Stretching zero-point energy of trichloroarsine

Consider the 3 bonds of trichloroarsine (SMILES Cl[As](Cl)Cl), leaving out all other motion: 1, 2 and 3 are As–Cl (2.196 Å, a = 1.51 Å⁻¹). With Δrᵢ a bond's extension and aᵢ its Morse parameter, let xᵢ = aᵢΔrᵢ ∈ ℝ, pᵢ = −i∂/∂xᵢ and yᵢ = 1 − exp(−xᵢ). Wilson's kinetic matrix and B3LYP/def2-TZVPP force constants, rounded and without couplings under 0.4%, give symmetric matrices g and f. In cm⁻¹, H = p·gp + y·fy, with

p·gp = 1.61(p₁² + p₂² + p₃²) − 0.17(p₁p₂ + p₁p₃ + p₂p₃),
y·fy = 23200(y₁² + y₂² + y₃²) + 4700(y₁y₂ + y₁y₃ + y₂y₃).

Bound its lowest eigenvalue E. All claims are about this model, not about experiment.

Bounds, including any figure marked "at least" or "at most", are rounded outwards (lower ones down, upper ones up); within lower bounds, ε and d·η/2 are rounded up, and the bonds' energies down, while the full N is shrunk slightly. The percentages below come from the printed numbers.

Uncoupled, each bond would be a Morse oscillator with energy √(gᵢᵢfᵢᵢ) − gᵢᵢ/4, in all 3·192.864 = 578.592. Since |2gᵢⱼpᵢpⱼ| ≤ ε(gᵢᵢpᵢ² + gⱼⱼpⱼ²) for ε = |gᵢⱼ|/√(gᵢᵢgⱼⱼ), and likewise for f, paying for the cross terms leaves the shares (0.894, 0.894, 0.894) of the gᵢᵢ and (0.796, 0.796, 0.796) of the fᵢᵢ. So E ≥ 3·162.67 = 488.01, and with one quantum in bond 1 the next level is at least 811.2.

Completing a square with any vector field F(x) gives p·gp ≥ div F − F·g⁻¹F. Take F = N(y − η) for a matrix N with diagonal d, so that div F = Σdᵢ(1 − yᵢ), and put η = f⁻¹d/2. What remains is a quadratic form, and

E ≥ tr N − d·η/2 whenever f − Nᵀg⁻¹N ⪰ 0.

For N = diag(187.9, 187.9, 187.9) that matrix has the pivots 1140, 40.2, 30.3, and E ≥ 563.7 − 0.95. The choice N = √(gf) makes the matrix vanish. Its trace is half the sum of the harmonic frequencies 376.0, 376.0, 400.9, which before their rounding is at least 576.4222. It has d = (192.14, 192.14, 192.14) and η = (0.00344, 0.00344, 0.00344), whose unrounded values give d·η/2 ≤ 0.9925. A rounded version that passes the test exactly is N = [192.13, 4.15, 4.15; 4.15, 192.13, 4.15; 4.15, 4.15, 192.13], which gives 575.397.

From above, take the product of exp(−bᵢ(1 − mᵢ)xᵢ + bᵢyᵢ), with b = (120, 120, 120) and means ⟨y⟩ = m = (0.00346, 0.00346, 0.00346). Its energy is 288.80 (kinetic) + 289.00 (variances) + 1.00 (m·fm). Ritz's method multiplies it by polynomials in y. Each distance below is to the best opposite bound, 575.434803 or 575.434899, relative to the anharmonic correction 0.9925.

method | bound | distance | time
N diagonal | ≥ 562.75 | 1280% | 20 ms
N full (9 entries) | ≥ 575.4297 | 0.52% | 1 ms
degree 0 (1 function) | ≤ 578.8 | 339% | 20 ms
degree 2 (10 functions) | ≤ 575.473 | 3.8% | 20 ms
degree 4 (35 functions) | ≤ 575.43545 | 0.065% | 20 ms
degree 6 (84 functions) | ≤ 575.434899 | 0.0097% | 30 ms

Temple's inequality, with the variance 0.02238 at degree 6 and the next level's bound 811.2, gives E ≥ 575.434803. That beats the full N. So 575.434803 ≤ E ≤ 575.434899 for trichloroarsine, and the uncoupled value is too high by at least 3.1.

Relative to the diagonal, bonds 1 and 2 are coupled by −0.053 in g and 0.101 in f, and their y's have correlation −0.073 in the Ritz state. Ignoring it in every pair costs at most 13 from below (N diagonal) and at most 3.4 from above (a product).

Gaps and ratios use the printed bounds unless stated. Intermediate decimals and uncertified values are each rounded from full precision. The final lower bound is from Temple's inequality. The rounded N that is printed proves less.